Raising a lower bound a few pairs of Majorana operators at a time: one C–N σ bond and one lone pair of guanidine with its C–N3 bond stretched to 2.75 Å

Guanidine (CH₅N₃, SMILES NC(N)=N, with its heavy atoms numbered from the left), with its C–N3 bond stretched from 1.38 to 2.75 Å. We keep 4 electrons in 3 atom-centred combinations of RHF/cc-pVDZ orbitals, and freeze the other 28. They are 1 = sp(C→N3), 2 = p(N3→C), 3 = sp(N4).

Let a_p and b_p remove an up and a down electron from orbital p, and E_pq = a_p†a_q + b_p†b_q. Then H = Σ h_pq E_pq + ½ Σ (pq|rs) (E_pq E_rs − δ_qr E_ps) is defined by these rounded integrals, with h_pq = h_qp and (pq|rs) = (qp|rs) = (rs|pq). Any others are set to zero. That can drop small repulsion integrals, apart from their mean field, which we add to h. With that and the rounding, this H is only a model of the active space. Energies are in millihartree.
h11 = −1305, h22 = −1063, h33 = −1697, h12 = −55, h13 = −63, h23 = 11
(11|11) = 631, (11|22) = 259, (11|33) = 306, (22|22) = 628, (22|33) = 171, (33|33) = 754
(12|12) = 6, (13|13) = 5, (23|23) = 2
(11|12) = −10, (11|13) = −12, (11|23) = 2, (22|12) = −8, (22|13) = −7, (22|23) = 6, (33|12) = −15, (33|13) = −3, (33|23) = 8
(13|23) = −2

Number the spin orbitals so that c_p = a_p and c_(p+3) = b_p. Take the Majorana operators x_j = c_j† + c_j and w_j = c_j† − c_j, the second without its usual factor of i, to keep everything real. They all anticommute, and x_j† = x_j, w_j† = −w_j, x_j² = 1 and w_j² = −1. The occupation of spin orbital j is (1 − x_j w_j)/2. Then H is the average of this sum and its image under the exchange of up and down, j ↔ j + 3:
−2832.25 + 430 x1w1 + 78 x1w2 + 77.5 x1w3 − 78 w1x2 − 77.5 w1x3 + 323 x2w2 − 20 x2w3 + 20 w2x3 + 846.5 x3w3 + 126.5 x1w1x2w2 + x1w1x2w3 − x1w1w2x3 + 150.5 x1w1x3w3 + 157.75 x1w1x4w4 − 5 x1w2x4w4 − 6 x1w3x4w4 + 5 w1x2x4w4 + 6 w1x3x4w4 + 129.5 x1w1x5w5 + x1w1x5w6 − x1w1w5x6 + 153 x1w1x6w6 − 3.5 x1x2w2w3 − 6.5 x1w2x3w3 + 1.5 x1w2x4w5 − 3 x1w2w4x5 − 4 x1w2x5w5 − 7.5 x1w2x6w6 + 1.25 x1w3x4w6 − 2.5 x1w3w4x6 − 3.5 x1w3x5w5 − x1w3x5w6 + x1w3w5x6 − 1.5 x1w3x6w6 + 3.5 w1x2w2x3 + 6.5 w1x2x3w3 + 1.5 w1x2w4x5 + 4 w1x2x5w5 + 7.5 w1x2x6w6 + 1.25 w1x3w4x6 + 3.5 w1x3x5w5 + w1x3x5w6 − w1x3w5x6 + 1.5 w1x3x6w6 + 84.5 x2w2x3w3 + 157 x2w2x5w5 + 3 x2w3x5w5 − 3 w2x3x5w5 + 85.5 x2w2x6w6 + 0.5 x2w3x5w6 − x2w3w5x6 + 4 x2w3x6w6 + 0.5 w2x3w5x6 − 4 w2x3x6w6 + 188.5 x3w3x6w6

E₀ is the lowest energy of this finite-basis H for N↑ = 2 up and N↓ = 2 down electrons. ⟨H⟩ is linear in the moments, the expectation values of products of Majorana operators. As H is real, we can take the state to be real. Then products that are minus their own adjoint have moment zero, and so do those that change N↑ by an odd number. We also average the state over the exchange, so that images have the same moment. Minimizing ⟨H⟩ over all values of the moments that meet a chosen set of necessary conditions is a semidefinite program, and gives a lower bound (the moment or sum-of-squares hierarchy, or bootstrap).

The conditions that we impose are:
- Box bounds: every moment is within ±1.
- The square O†O has ⟨O†O⟩ ≥ 0 for every real combination O of the operators in a chosen basis, so that their moment matrix ⟨A†B⟩ is positive semidefinite. The basis can hold 1 and any product of two Majorana operators. The matrix has two blocks: mixed, for those that change N↑ by one, and same-spin, for the others. A moment enters the program when it first appears in H or in a condition, so a larger basis can bring new unknowns. So we test a candidate on the known part of its matrix, leaving out the operators whose products with it are new moments.
- Sum rules: ⟨(2N↑ − 4)P⟩ = ⟨(2N↓ − 4)P⟩ = 0 for every operator P that the basis can hold, where 2N↑ = 3 − x1w1 − x2w2 − x3w3 and 2N↓ = 3 − x4w4 − x5w5 − x6w6.

This H is small enough to diagonalize, so we do that first. To make a trial state, we take the main kets of the exact lowest state, and optimize and round their amplitudes. This trial state, which we don't normalize, gives an upper bound. Its kets give the occupations of the spin orbitals, whose creators stand in that order.
ψ = 20|011101⟩ + 20|101011⟩ + 9|011011⟩ + 8|101101⟩ − 5|101110⟩ − 5|110101⟩ − 3|011110⟩ − 3|110011⟩
Its energy is U ≈ −3898.569. By the gap we mean U minus the lower bound, and by a gain or loss a rise or fall of the lower bound. We also use E₀ to judge our progress and decide when to stop.

We start with these operators in the basis:
Block same-spin: 1, x1w1, x1x2, x1w2, x1x3, x1w3, w1x2, w1w2, w1x3, w1w3, x2w2, x2x3, x2w3, w2x3, w2w3, x3w3
The bound is then −4309.

At each step we look for single operators or small groups that would rule out the current minimizer, and shortlist them, mainly by cheap estimates that use ψ. We try each candidate by solving again, and keep the one that raises the bound most per operator. Those that we show or work through are picked afterwards: the winner, and a sample that favours large gains and violations. Choices are made before rounding, and ties or very near ties are broken arbitrarily. Gains, losses and computed bounds follow from the rounded gaps, so a very small gain or loss shows as zero. Moments, matrix entries, weights and other diagnostics are each rounded from unrounded values, so they can disagree in the last digits, or show as zero when small. Numbers are computed in floating point unless they are called proved. Proved bounds are rounded outwards, and the windows between them come from the printed numbers. By the minimizer we mean the optimal moments, taken near their analytic centre if they aren't unique.

The dual solution is a certificate: it writes ⟨H⟩ as the bound plus nonnegative terms, such as weighted squares. A term's slack is its value in ψ, so the slacks add up to the gap and show where the bound, or ψ, falls short. In a tight certificate, an operator's square can therefore have a large weight only if the operator nearly annihilates ψ. A certificate's split into squares isn't unique, so squares that we quote in different places can come from different splits.

Step 1. The gap is 410. We try 22 candidates, and show 10.
Terms with most slack, taking at most one from each block: 117(1 + ⟨x3w3x6w6⟩) has 218.
(a) The minimizer has ⟨x1w2w4x5⟩ = 1 (−0.93 in ψ; coefficient −3 in ⟨H⟩, counting every term with this moment), ⟨x1w2⟩ = −0.98 and ⟨w1x2⟩ = 0.98. For O = w1w5 + x2x4 + x2w5,
⟨O†O⟩ = 3 − 2⟨x1w2w4x5⟩ − 2⟨w1x2⟩ + 2⟨x1w2⟩ = 3.00 − 2.00 − 1.96 − 1.96 = −2.92, against 2.1 in ψ.
Adding w1w5, x2x4 and x2w5 would constrain ⟨x1w2w4x5⟩, whose box-bound term has slack 6. They gain 6.
(b) The minimizer has ⟨x3w3x6w6⟩ = −1 (0.87 in ψ), ⟨x1w2x3w3⟩ = 0.98 and ⟨x1w2x6w6⟩ = 1. For O = x1w2 − x3w3 − x6w6,
⟨O†O⟩ = 3 − 2⟨x1w2x3w3⟩ − 2⟨x1w2x6w6⟩ + 2⟨x3w3x6w6⟩ = 3.00 − 1.96 − 2.00 − 2.00 = −2.96, against 2.0 in ψ.
Adding x6w6 would constrain ⟨x3w3x6w6⟩, ⟨x2w2x6w6⟩, ⟨x1w3x6w6⟩, ⟨w1x3x6w6⟩ and 4 more, whose box-bound terms have slack 218 + 32 + 3 + 3 + 3 = 259. It gains 254.
Gains from other candidates: x4w4 → 162; x4w6 and w4x6 → 19; w4x5 → 10; x5w5 → 198; x1w4, w2w4 and w2x5 → 6; x3x6, x3w6 and w3w6 → 207; x3x6, w3x6 and w3w6 → 207; x3w6, w3x6 and w3w6 → 207.
We keep x6w6.

Step 2. The gap is 155.7. We try 22 candidates, and show 8.
(a) The minimizer has ⟨x1w2w4x5⟩ = 1 (−0.93 in ψ; coefficient −3 in ⟨H⟩), ⟨x1w2⟩ = −0.93 and ⟨w1x2⟩ = 0.93. For O = w1x4 + x2x4 + x2w5,
⟨O†O⟩ = 3 − 2⟨w1x2⟩ − 2⟨x1w2w4x5⟩ + 2⟨x1w2⟩ = 3.00 − 1.86 − 2.00 − 1.86 = −2.72, against 2.1 in ψ.
Adding w1x4, x2x4 and x2w5 would constrain ⟨x1w2w4x5⟩, whose box-bound term has slack 6. They gain 5.2.
(b) The minimizer has ⟨x1w1w5x6⟩ = −0.97 (−0.04 in ψ; coefficient −1 in ⟨H⟩), ⟨x1w3x4w4⟩ = 1 (0.14 in ψ; coefficient −6 in ⟨H⟩) and ⟨x1w2x3w3⟩ = 0.93. For O = x1w3 − w2x3 − x4w4,
⟨O†O⟩ = 3 − 2⟨x1w2x3w3⟩ − 2⟨x1w3x4w4⟩ + 2⟨x1w1w5x6⟩ = 3.00 − 1.86 − 2.00 − 1.94 = −2.80, against 1.2 in ψ.
Adding x4w4 would constrain ⟨x1w1x4w4⟩, ⟨x1w3x4w4⟩, ⟨w1x3x4w4⟩, ⟨x1w2x4w4⟩ and ⟨w1x2x4w4⟩, whose box-bound terms have slack 39 + 2 + 2 + 1 + 1 = 45. It gains 124.5.
Gains from other candidates: x4w6 → 8.5; w4x6 → 8.5; x5w5 → 124.5; x1w4, x1x5 and w2w4 → 5.2; w1x4, w1w5 and x2x4 → 5.2; w1x4, w1w5 and x2w5 → 5.2.
We keep x4w4.

Step 3. The gap is 31.2. We try 22 candidates, and show 10.
Terms with most slack: the square of x2w2 + 0.95 x1w1 − 0.51 x6w6 − 0.33 + … with weight 188 has 7; 3.0(1 − ⟨x1w2w4x5⟩) has 6.
(a) The minimizer has ⟨x1w2w4x5⟩ = 1 (−0.93 in ψ; coefficient −3 in ⟨H⟩), ⟨x1w2⟩ = −0.68 and ⟨w1x2⟩ = 0.68. For O = x1x5 + w2w4 + 0.9 x1w4,
⟨O†O⟩ = 2.81 − 2⟨x1w2w4x5⟩ − 1.8⟨w1x2⟩ + 1.8⟨x1w2⟩ = 2.81 − 2.00 − 1.22 − 1.22 = −1.63, against 2.2 in ψ.
Adding x1w4, x1x5 and w2w4 would constrain ⟨x1w2w4x5⟩, whose box-bound term has slack 5.8. They gain 2.7.
(b) The minimizer has ⟨x1w3x5w6⟩ = 1 (−0.03 in ψ; coefficient −1 in ⟨H⟩) and ⟨x1w3x4w6⟩ = −1 (0.02 in ψ; coefficient 1.25 in ⟨H⟩). For O = x4w6 + 0.7 x1w3 − 0.7 x2w3,
⟨O†O⟩ = 1.98 + 1.4⟨x1w3x4w6⟩ − 1.4⟨x1w3x5w6⟩ = 1.98 − 1.40 − 1.40 = −0.82, against 2.0 in ψ.
Adding x4w6 would bring in the new moments ⟨x1w3x4w5⟩ and ⟨x1w3w4x5⟩, and constrain ⟨x1w3w4x6⟩, ⟨x1w3x4w6⟩, ⟨x1w3x5w6⟩ and ⟨x1w3w5x6⟩, whose box-bound terms have slack 2.5 + 1.3 + 1.0 + 1.0 = 5.8. It gains 6.5.
Gains from other candidates: x4w6 and w4x6 → 11.3; x4w6, w4x6 and x5w6 → 12.8; x4w6, x5w6 and w5x6 → 11.3; w4x6 → 6.5; x5w6 → 3.6; x1w4, x1x5 and w2x5 → 2.7; x1w4, w2w4 and w2x5 → 2.7; w1x4, w1w5 and x2x4 → 2.7.
We keep x4w6. The new certificate has x4w6 in the square of x1w1 + 0.85 x2w2 − 0.51 x6w6 − 0.16 x4w6 + 0.1 w1x3 + …, with weight 76, and its cross terms with x4w6 supply all of the coefficient −2.5 of ⟨x1w3w4x6⟩ in ⟨H⟩.

Step 4. The gap is 24.72. We try 22 candidates, and show 7.
(a) The minimizer has ⟨x1w2w4x5⟩ = 1 (−0.93 in ψ; coefficient −3 in ⟨H⟩), ⟨x1w2x3w3⟩ = 0.68 and ⟨w1x2x6w6⟩ = −0.68. For O = x1w2 − w4x5 − 0.9 x3w3,
⟨O†O⟩ = 2.81 − 2⟨x1w2w4x5⟩ − 1.8⟨x1w2x3w3⟩ + 1.8⟨w1x2x6w6⟩ = 2.81 − 2.00 − 1.22 − 1.22 = −1.63, against 2.3 in ψ.
Adding w4x5 would bring in the new moments ⟨w1x3w4x5⟩, ⟨w1x2x5w6⟩ and ⟨w1x2w5x6⟩, and constrain ⟨x1w2w4x5⟩ and ⟨w1x2w4x5⟩, whose box-bound terms have slack 5.8 + 2.9 = 8.7. It gains 5.05.
(b) The minimizer has ⟨x1w2x4w5⟩ = −1 (0.93 in ψ; coefficient 1.5 in ⟨H⟩) and ⟨x1w2x6w6⟩ = 0.68. For O = x1w2 + x4w5 − 0.9 x3w3,
⟨O†O⟩ = 2.81 + 2⟨x1w2x4w5⟩ − 1.8⟨x1w2x3w3⟩ − 1.8⟨x1w2x6w6⟩ = 2.81 − 2.00 − 1.22 − 1.22 = −1.63, against 2.3 in ψ.
Adding x4w5 would bring in the new moments ⟨w1x3x4w5⟩, ⟨x1w2x5w6⟩ and ⟨x1w2w5x6⟩, and constrain ⟨x1w2w4x5⟩ and ⟨x1w2x4w5⟩, whose box-bound terms have slack 5.8 + 2.9 = 8.7. It gains 4.97.
Gains from other candidates: w4x6 → 4.85; x5w6 and w5x6 → 4.86; x1w4, x1x5 and w2w4 → 2.72; x1w4, x1x5 and w2x5 → 2.72; w1x4, x2x4 and x2w5 → 2.72.
We keep w4x5. The new certificate has w4x5 in the square of x2w2 − 0.84 x6w6 + 0.67 x1w1 − 0.5 w4x5 + 0.33 x1w2 + …, with weight 9.1, and its cross terms with w4x5 supply all of the coefficient −3 of ⟨x1w2w4x5⟩ in ⟨H⟩.

Step 5. The gap is 19.67. We try 22 candidates, and show 8.
Terms with most slack: the square of x2w2 + 0.86 x1w1 − 0.7 x6w6 − 0.42 + … with weight 134 has 5; 1.5(1 + ⟨x1w2x4w5⟩) has 2.9; 1.3(1 + ⟨w1x3w4x6⟩) has 1.3.
(a) The minimizer has ⟨x1w2x4w5⟩ = −1 (0.93 in ψ; coefficient 1.5 in ⟨H⟩) and ⟨x1w2⟩ = −0.66. For O = x1x4 + w2w5 + 0.8 x1w5,
⟨O†O⟩ = 2.64 + 2⟨x1w2x4w5⟩ + 3.2⟨x1w2⟩ = 2.64 − 2.00 − 2.11 = −1.47, against 2.3 in ψ.
Adding x1x4, x1w5 and w2w5 would constrain ⟨x1w2x4w5⟩, whose box-bound term has slack 2.9. They gain 1.29.
(b) The minimizer has ⟨w2x3w5x6⟩ = −1 (0.05 in ψ; coefficient 0.5 in ⟨H⟩) and ⟨w1x3w5x6⟩ = 1 (−0.03 in ψ; coefficient −1 in ⟨H⟩). For O = w5x6 − 0.7 w1x3 + 0.7 w2x3,
⟨O†O⟩ = 1.98 − 1.4⟨w1x3w5x6⟩ + 1.4⟨w2x3w5x6⟩ = 1.98 − 1.40 − 1.40 = −0.82, against 2.1 in ψ.
Adding w5x6 would bring in the new moment ⟨x1w2w5x6⟩, and constrain ⟨x2w3w5x6⟩, ⟨w1x3w5x6⟩ and ⟨w2x3w5x6⟩, whose box-bound terms have slack 1.0 + 1.0 + 0.5 = 2.5. It gains 2.34.
Gains from other candidates: w4x6 → 4.89; x5w6 → 3.54; x1x4, x1w5 and w2x4 → 1.29; w1w4, w1w5 and x3x6 → 0.65; x2x6, x2w6 and w3w5 → 0.54; w2x6, w2w6 and x3x5 → 0.54.
We keep w4x6.

Step 6. The gap is 14.78. We try 22 candidates, and show 11.
(a) The minimizer has ⟨x1w2x4w5⟩ = −1 (0.93 in ψ; coefficient 1.5 in ⟨H⟩) and ⟨x1w2⟩ = −0.66. For O = x1w5 + w2x4 + 0.8 x1x4,
⟨O†O⟩ = 2.64 + 2⟨x1w2x4w5⟩ + 3.2⟨x1w2⟩ = 2.64 − 2.00 − 2.11 = −1.47, against 2.3 in ψ.
Adding x1x4, x1w5 and w2x4 gains 1.29.
(b) The minimizer has ⟨x2w3w5x6⟩ = 1 (−0.05 in ψ; coefficient −1 in ⟨H⟩), ⟨w2x3w5x6⟩ = −1 (0.05 in ψ; coefficient 0.5 in ⟨H⟩) and ⟨x2w2x3w3⟩ = −0.03. For O = w5x6 − 0.7 x2w3 + 0.7 w2x3,
⟨O†O⟩ = 1.98 − 1.4⟨x2w3w5x6⟩ + 1.4⟨w2x3w5x6⟩ − 0.98⟨x2w2x3w3⟩ = 1.98 − 1.40 − 1.40 + 0.03 = −0.79, against 2.2 in ψ.
Adding w5x6 would bring in the new moment ⟨x1w2w5x6⟩. It gains 1.55.
Gains from other candidates: x4w5 → 1.49; x5w6 → 1.54; x5w6 and w5x6 → 2.18; x1x4, w2x4 and w2w5 → 1.29; x2w5, w3x6 and w3w6 → 0.54; x2x6, x3w5 and w3w5 → 0.54; w2x5, x3x6 and x3w6 → 0.54; w2x5, x3w6 and w3w6 → 0.54; w2w6, x3x5 and w3x5 → 0.54.
We keep w5x6.

Step 7. The gap is 13.23. We try 22 candidates, and show 10.
Terms with most slack: the square of x2w2 − 0.84 x6w6 + 0.59 x1w1 − 0.39 + … with weight 55 has 5.0; 1.5(1 + ⟨x1w2x4w5⟩) has 2.9.
(a) The minimizer has ⟨x2w3x5w6⟩ = −1 (0.05 in ψ; coefficient 0.5 in ⟨H⟩) and ⟨w1x2⟩ = 0.66. For O = x2x5 + 0.8 w3w6 + 0.5 w1x5,
⟨O†O⟩ = 1.89 + 1.6⟨x2w3x5w6⟩ − ⟨w1x2⟩ = 1.89 − 1.60 − 0.66 = −0.37, against 1.3 in ψ.
Adding w1x5, x2x5 and w3w6 gains 0.12.
(b) The minimizer has ⟨x1w2x4w5⟩ = −1 (0.93 in ψ; coefficient 1.5 in ⟨H⟩) and ⟨x1w2⟩ = −0.66. For O = x1w2 + x4w5 + 0.8,
⟨O†O⟩ = 2.64 + 2⟨x1w2x4w5⟩ + 3.2⟨x1w2⟩ = 2.64 − 2.00 − 2.11 = −1.47, against 2.3 in ψ.
Adding x4w5 would bring in the new moment ⟨x1w2x5w6⟩. It gains 1.55.
Gains from other candidates: x5w6 → 0.63; x1x4, x1w5 and w2x4 → 1.28; x1x4, x1w5 and w2w5 → 1.28; x1x4, w2x4 and w2w5 → 1.28; x1w5, w2x4 and w2w5 → 1.28; x2x5, w3x6 and w3w6 → 0.27; x2w6, x3x5 and w3x5 → 0.27; x2w6, w3w4 and w3x5 → 0.12.
We keep x4w5.

Step 8. The gap is 11.68. We try 24 candidates, and show 6.
The off-diagonal moments that lower the minimizer's energy most, relative to ψ, are ⟨x1w2w4x5⟩ = 0.07 (−0.93 in ψ; coefficient −3 in ⟨H⟩), ⟨x1w3⟩ = −0.275 (−0.251 in ψ; coefficient 77.5 in ⟨H⟩), ⟨w1x3⟩ = 0.275 (0.251 in ψ; coefficient −77.5 in ⟨H⟩) and ⟨x1w2x4w5⟩ = −0.07 (0.93 in ψ; coefficient 1.5 in ⟨H⟩).
Gains from some candidates: x5w6 → 0.53; x1x5, x2w6 and w3x5 → 0.02; w1w6, x2w6 and w3x5 → 0.12; x2x4, x2w6 and w3x5 → 0.02; x2w4, x2x5 and w3w6 → 0.12; x2x6, x2w6 and w3x5 → 0.27.
A larger group can help where its members can't. So when progress is slow, we may also add many of a block's operators at once, and repeatedly drop those that the certificate needs least. Of the groups along the way that are small enough for one step (never over 14) and keep over 15% of the gain that the pruning starts with, we take the one that gains most per operator. Blocks that lack fewer than four operators are left out. A dash means that the operators added gain too little to be worth pruning, or that pruning left no such group.
block | missing operators | gain from all | group left by pruning | its gain | per operator
same-spin | 8 | 0.53 | – | – | –
mixed | 36 | 11.34 | x3x6, x3w6, w3x6, w3w6 | 3.91 | 0.98
We keep x3x6, x3w6, w3x6 and w3w6.

Step 9. The gap is 7.77. We try 27 candidates, and show 6.
Terms with most slack: the square of x2w2 − 0.86 x6w6 − 0.76 x4w4 + 0.41 x4w5 + … with weight 7.8 has 5.9.
(a) The minimizer has ⟨x2w3x5w6⟩ = −1 (0.05 in ψ; coefficient 0.5 in ⟨H⟩) and ⟨x3w3⟩ = −0.93. For O = x2w3 + 0.7 x2x3 + 0.7 x5w6,
⟨O†O⟩ = 1.98 + 1.4⟨x3w3⟩ + 1.4⟨x2w3x5w6⟩ = 1.98 − 1.30 − 1.40 = −0.72, against 0.74 in ψ.
Adding x5w6 gains 0.50.
(b) For O = w3w6 + 0.7 x2x5 + 0.7 x3w6,
⟨O†O⟩ = 1.98 + 1.4⟨x2w3x5w6⟩ + 1.4⟨x3w3⟩ = 1.98 − 1.40 − 1.30 = −0.72, against 0.74 in ψ.
Adding x2x5 would bring in the new moment ⟨x2x3x5x6⟩. It gains 0.37.
Gains from other candidates: w1w6, x2w6 and w3x5 → 0.30; x2x6, x2w6 and w3x5 → 0.54; x2w6, x3x5 and w3x5 → 0.54; x2w6, w3w4 and w3x5 → 0.30.
We keep x5w6.

Step 10. The gap is 7.27. We try 40 candidates, and show 4.
Off the diagonal, the energy is lowered most by ⟨x1w2w4x5⟩ = 0.04 (−0.93 in ψ; coefficient −3 in ⟨H⟩), ⟨x1w2x4w5⟩ = −0.04 (0.93 in ψ; coefficient 1.5 in ⟨H⟩), ⟨w1x2w4x5⟩ = −0.04 (0.93 in ψ; coefficient 1.5 in ⟨H⟩) and ⟨x1w3⟩ = −0.256 (−0.251 in ψ; coefficient 77.5 in ⟨H⟩).
Gains from some candidates: x2x6 and x2w6 → 0.09; x3x4, x3w4 and w3x4 → 0.06; x3x4, w3x4 and w3x5 → 0.04; x3x5 and w3x5 → 0.09.
We again try pruning whole blocks.
block | missing operators | gain from all | group left by pruning | its gain | per operator
same-spin | 7 | 0.00 | – | – | –
mixed | 32 | 6.93 | x1x4, x2w4, w2x4, w2w5 | 4.68 | 1.17
We keep x1x4, x2w4, w2x4 and w2w5.

In tables, O combines the new operators, and perhaps some already in the basis, so that its square has a negative average at the minimizer.

Step 11. The gap is 2.591. We try 34 candidates, and show 8.
Terms with most slack: the square of w2x4 − 0.66 x2w4 + 0.42 w2w5 + 0.41 x1x4 + … with weight 21 has 1.3; the square of x2w2 − 0.89 x4w4 − 0.61 x6w6 − 0.52 x1x2 + … with weight 64 has 0.9.
Off the diagonal, the energy is lowered most by ⟨x1w3⟩ = −0.267 (−0.251 in ψ; coefficient 77.5 in ⟨H⟩), ⟨w1x3⟩ = 0.267 (0.251 in ψ; coefficient −77.5 in ⟨H⟩) and ⟨x1w2w4x5⟩ = −0.65 (−0.93 in ψ; coefficient −3 in ⟨H⟩).
add | O | ⟨O†O⟩ | in ψ | gain
x4x6 | x4x6 + 0.9 w2x3 + 0.9 w2w3 + 0.9 x4w6 − 0.5 x6w6 + 0.4 x2w2 | −0.031 | 0.050 | 0.281
w4w6 | w4w6 + 0.9 x2x3 + 0.9 x2w3 + 0.9 w4x6 + 0.5 x6w6 − 0.4 x2w2 | −0.023 | 0.050 | 0.119
w1x5, x2x5, x3x5 | x2x5 + 0.7 w2w5 + 0.5 w1x5 + 0.4 x2w4 + 0.2 x3x5 | −0.057 | 0.040 | 1.140
x2w6 | w2x4 − 0.7 x2w4 + 0.4 x1x4 + 0.4 w2w5 + 0.14 x2w6 | −0.011 | 0.061 | 0.283
x2w6, w2w6 | w2x4 − 0.6 x2w4 + 0.4 w2w5 + 0.34 x1x4 + 0.2 w2w6 + 0.1 x2w6 | −0.047 | 0.024 | 1.523
w2x5 | w2x4 − 0.66 x2w4 + 0.42 w2w5 + 0.4 x1x4 + 0.08 w2x5 | −0.0017 | 0.079 | 0.094
w2x6 | w2x4 − 0.7 x2w4 + 0.5 w2w5 + 0.4 x1x4 − 0.2 w2x6 | −0.025 | 0.066 | 0.539
w2w6 | w2x4 − 0.6 x2w4 + 0.4 w2w5 + 0.35 x1x4 + 0.2 w2w6 | −0.028 | 0.045 | 0.740
We keep x2w6 and w2w6. The new certificate has x2w6 in the square of w2x4 − 0.66 x2w4 + 0.47 w2w5 − 0.31 w3w6 + 0.16 x2w6 + …, with weight 44, and its cross terms with x2w6 supply −4.4 of the coefficient −20 of ⟨x2w3⟩ in ⟨H⟩.

Step 12. The gap is 1.068. We try 28 candidates.
Off the diagonal, the energy is lowered most by ⟨x1w3⟩ = −0.256 (−0.251 in ψ; coefficient 77.5 in ⟨H⟩), ⟨w1x3⟩ = 0.256 (0.251 in ψ; coefficient −77.5 in ⟨H⟩), ⟨x1w2w4x5⟩ = −0.88 (−0.93 in ψ; coefficient −3 in ⟨H⟩) and ⟨x1w2x5w5⟩ = 0.090 (0.069 in ψ; coefficient −4 in ⟨H⟩).
As a check, we then solve for each operator not yet in block same-spin, with these gains: x4x5 → 0.000; x4x6 → 0.000; w4w5 → 0.000; w4w6 → 0.007; x5w5 → 0.000; x5x6 → 0.007; w5w6 → 0.055.
And for each not yet in block mixed: x1w4 → 0.000; x1x5 → 0.000; x1w5 → 0.011; x1x6 → 0.057; x1w6 → 0.000; w1x4 → 0.138; w1w4 → 0.000; w1x5 → 0.002; w1w5 → 0.000; w1x6 → 0.009; w1w6 → 0.010; x2x4 → 0.290; x2x5 → 0.000; x2w5 → 0.101; x2x6 → 0.057; w2w4 → 0.037; w2x5 → 0.097; w2x6 → 0.141; x3x4 → 0.097; x3w4 → 0.000; x3x5 → 0.003; x3w5 → 0.000; w3x4 → 0.240; w3w4 → 0.000; w3x5 → 0.001; w3w5 → 0.042.
The best of these is also the best of our candidates. We keep x2x4.

With 19 operators added, the bound is −3899.347 and the gap is 0.778. We stop here to keep the program small.

Gains from completing one block: same-spin → 0.193; mixed → 0.436.
Putting every allowed operator into the basis would leave a gap of 0.342.

To see which of the first 11 choices still matter, we take each out of the final basis in turn:
operators | gain when added | loss if removed now
x6w6 | 254 | 4.76
x4w4 | 124.5 | 13.87
x4w6 | 6.5 | 0.308
w4x5 | 5.05 | 2.86
w4x6 | 4.89 | 1.371
w5x6 | 1.55 | 0.150
x4w5 | 1.55 | 3.92
x3x6, x3w6, w3x6, w3w6 | 3.91 | 6.30
x5w6 | 0.50 | 0.532
x1x4, x2w4, w2x4, w2w5 | 4.68 | 6.47
x2w6, w2w6 | 1.523 | 1.754

A cheaper search takes the candidate with the highest score per operator at each step, without trying the others. Let −v be the lowest eigenvalue that the candidate's block would have at the minimizer, and s the average in ψ of that eigenvector's square. From the same start, each score picks up to 16 operators, and stops sooner if it finds no candidate that fits. These are its picks, and the gap after each:
By the violation v: x6w6 → 155.7; x4w4 → 31.2; x4w6 → 24.72; x4w5 → 19.75; w4x6 → 14.78; w5x6 → 13.24; w4x5 → 11.68; x5w6 → 11.15.
By the relative violation v/(v + s): x6w6 → 155.7; x5w5 → 31.2; x4w6 → 24.72; w5x6 → 22.46; w4x6 → 18.42; x5w6 → 17.86; x4w5 → 12.60; w4x5 → 11.15.
By their product v²/(v + s): x6w6 → 155.7; x4w4 → 31.2; x4w6 → 24.72; w5x6 → 22.46; x4w5 → 17.42; w4x6 → 13.24; w4x5 → 11.68; x5w6 → 11.15.
The search above, which also added many operators at once and pruned them, left 2.591 after 16 operators.

The sum-of-squares certificate for the conditions that we chose, rounded to rational numbers and verified in exact arithmetic, proves E₀ ≥ −3899.348. These are some of its main squares:
weight | operator | slack
87 | x2x3 + 0.96 x2w3 − 0.32 x2w2 + 0.21 x4w4 + … | 0.18
64 | w3w6 + 0.97 x3w6 + 0.91 w3x6 + 0.88 x3x6 + … | 0.20
51 | x2w2 + 0.71 w1w2 − 0.62 x4w4 + 0.45 w1x2 + … | 0.12
49 | w2x4 − 0.64 x2w4 + 0.5 w2w5 + 0.24 w2w6 + … | 0.16
45 | x1w1 − 0.94 w1w3 + 0.9 x6w6 + 1.06 + … | 0.12
To see why x2x3 and x2w3 go together, note that x2x3|011101⟩ = −x2w3|011101⟩. So this ket of ψ is annihilated by x2x3 + x2w3. Its square averages to 0.13 in ψ, against 1.0 for x2x3 alone.
Note that w3w6|011101⟩ = −x3w6|011101⟩. So this ket of ψ is annihilated by w3w6 + x3w6. Its square averages to 0.13 in ψ, against 1.0 for w3w6 alone.

With the trial state, we have proved −3899.348 ≤ E₀ ≤ −3898.568, a window of 0.780. Our earlier diagonalization gave E₀ ≈ −3898.910, so the lower bound is off by 0.438 and the upper by 0.342.